Bounds on the spin states of two spin-1 ions joined by a ligand at 95°

The cluster has six orbitals and eight electrons, with model parameters in eV:
- ions A and B: orbitals d₁ and d₂ at ε = −9; U = 8, J = 1
- ligand L: orbitals x and y at ε = −6; U = 3, J = 0.6
Each atom has Σ εᵢnᵢ + U Σ nᵢ↑nᵢ↓, plus Kanamori's (U − 5J/2)nᵢnⱼ − 2J Sᵢ·Sⱼ + J(c†ᵢ↑c†ᵢ↓cⱼ↓cⱼ↑ + h.c.) for each pair of its orbitals. The hopping −t Σσ (c†ᵢσ cⱼσ + h.c.) has t = 0.74 for A(d₁)–L(x); t = −0.74 for B(d₁)–L(x); t = 0.68 for A(d₁)–L(y) and B(d₁)–L(y).

E(S) is this finite model's lowest energy with total spin S, measured from −38 eV, the rounded minimum without hopping. Which spin is lowest, and how much of the Hilbert space does a proof need?

Bounds are rounded outwards (lower ones down, upper ones up, after a tiny safety margin that can shift even round values). Differences and percentages come from the printed numbers, and those marked ≤ are rounded up.

Write n(s) for an atom with n electrons and spin s. The atomic multiplets used below are
- A and B: 1(1/2) at −9; 2(1) at −13; 2(0) at −11; 3(1/2) at −8
- L: 2(1) at −10.8; 2(0) at −9.6 and −8.4; 3(1/2) at −12; 4(0) at −12

Sort the states of spin S into classes by the multiplet on each atom, merging classes that differ by a symmetry of the bond pattern. If a state's parts have lengths xₖ, then ⟨H⟩ ≥ Σ fₖxₖ² − 2Σ τₖₗxₖxₗ, where fₖ is class k's atomic energy and τₖₗ, for l < k, is the norm of the hopping between two classes. So this comparison matrix's lowest eigenvalue bounds E(S) from below. H also conserves the parity of the electron count in each of {A(d₁), L(x), L(y), B(d₁)}, A(d₂) and B(d₂), so each parity sector can have its own matrix, and E(S) is at least the least of their bounds. Numerically a lowest state lies in (even, odd, odd) for S = 0, 1 and 2. There the matrix has eight classes for S = 0, eight classes for S = 1 and three classes for S = 2.

class | A L B | f | τ to earlier rows, S = 0 | τ to earlier rows, S = 1 | τ to earlier rows, S = 2 | x² at the bound, S = 2 | true weight
1 | 2(1) 4(0) 2(1) | 0 | – | – | – | 0.930 | 0.930
2 | 2(1) 4(0) 2(0) | 2 | no such state | – | no such state | – | –
3 | 2(0) 4(0) 2(0) | 4 | – | no such state | no such state | – | –
4 | 3(1/2) 3(1/2) 2(1) | 5 | 1.42 to 1 | 1.42 to 1, 1.00 to 2 | 1.42 to 1 | 0.069 | 0.069
5 | 3(1/2) 3(1/2) 2(0) | 7 | 1.42 to 3 | 1.00 to 2 | no such state | – | –
6 | 3(1/2) 4(0) 1(1/2) | 9 | 1.23 to 4, 0.711 to 5 | 1.23 to 4, 0.711 to 5 | no such state | – | –
7 | 3(1/2) 2(1) 3(1/2) | 11.2 | 0.711 to 4, 1.23 to 5 | 1.23 to 4, 1.00 to 5 | 1.42 to 4 | 0.001 | 0.001
8 | 3(1/2) 2(0) 3(1/2) | 12.4 | 1.23 to 4, 0.711 to 5 | 1.23 to 4, 0.711 to 5 | no such state | – | –
9 | 3(1/2) 2(0) 3(1/2) | 13.6 | 1.23 to 4, 0.711 to 5 | 1.23 to 4, 0.711 to 5 | no such state | – | –

With their entries unrounded, the matrices' lowest eigenvalues are at least −0.407041, −0.454285 and −0.387482. Next, keep all states below a cut in f. Alone they give an upper bound. Keeping their coupling to the rest, whose own block is replaced by floors from its comparison matrix, gives a lower bound. For S = 2 the cuts keep 1, 1, 9, 9 and 13 of 15 states. The last row is a verified diagonalization, and the others took 0.3 s in all.

method | E(0) | E(1) | E(2)
classes by charge alone | ≥ −0.78964 | ≥ −0.60488 | ≥ −0.39174
classes by multiplet | ≥ −0.41331 | ≥ −0.49809 | ≥ −0.39174
classes by multiplet and parity | ≥ −0.40705 | ≥ −0.45429 | ≥ −0.38749
cut at 1 eV | [−0.408, 0.001] | [−0.455, 0.001] | [−0.388, 0.001]
cut at 3 eV | [−0.408, 0.001] | [−0.455, 0.001] | [−0.388, 0.001]
cut at 6 eV | [−0.40333, −0.37576] | [−0.38785, −0.37576] | [−0.38740, −0.37576]
cut at 10 eV | [−0.38676, −0.37583] | [−0.38697, −0.37581] | [−0.38740, −0.37576]
cut at 16 eV | [−0.38676, −0.38675] | [−0.38697, −0.38696] | [−0.38740, −0.38739]
all states | [−0.386755, −0.386754] | [−0.386970, −0.386969] | [−0.387399, −0.387398]

For S = 2 the multiplet bound in the sector shown misses the last row's upper end by 0.000084 eV, or 0.022% of |E(2)|, which measures the gain from hopping. The ground state is a quintet, and the triplet is 0.428 to 0.430 meV higher. Given its upper bound, the rows down to the cut at 10 eV already exclude the other spins shown. Comparing the bounds by multiplet and parity with each other would wrongly favour S = 1. Successive intervals from S = 0 are in the ratio 1 : 2.00, where a Heisenberg coupling gives 1 : 2 and pure double exchange gives equal ones.

With every hopping scaled, the bound by multiplet and parity and a numerical eigenvector give these brackets.

factor | E(0) | E(1) | E(2) | width/|E(2)|
0.25 | [−0.02527, −0.02517] | [−0.02546, −0.02517] | [−0.02518, −0.02517] | ≤0.04%
0.5 | [−0.1013, −0.0998] | [−0.1043, −0.0998] | [−0.09990, −0.09989] | ≤0.02%
1.5 | [−0.922, −0.830] | [−1.132, −0.831] | [−0.83312, −0.83278] | 0.041%
2 | [−1.647, −1.395] | [−2.146, −1.397] | [−1.40246, −1.40166] | 0.057%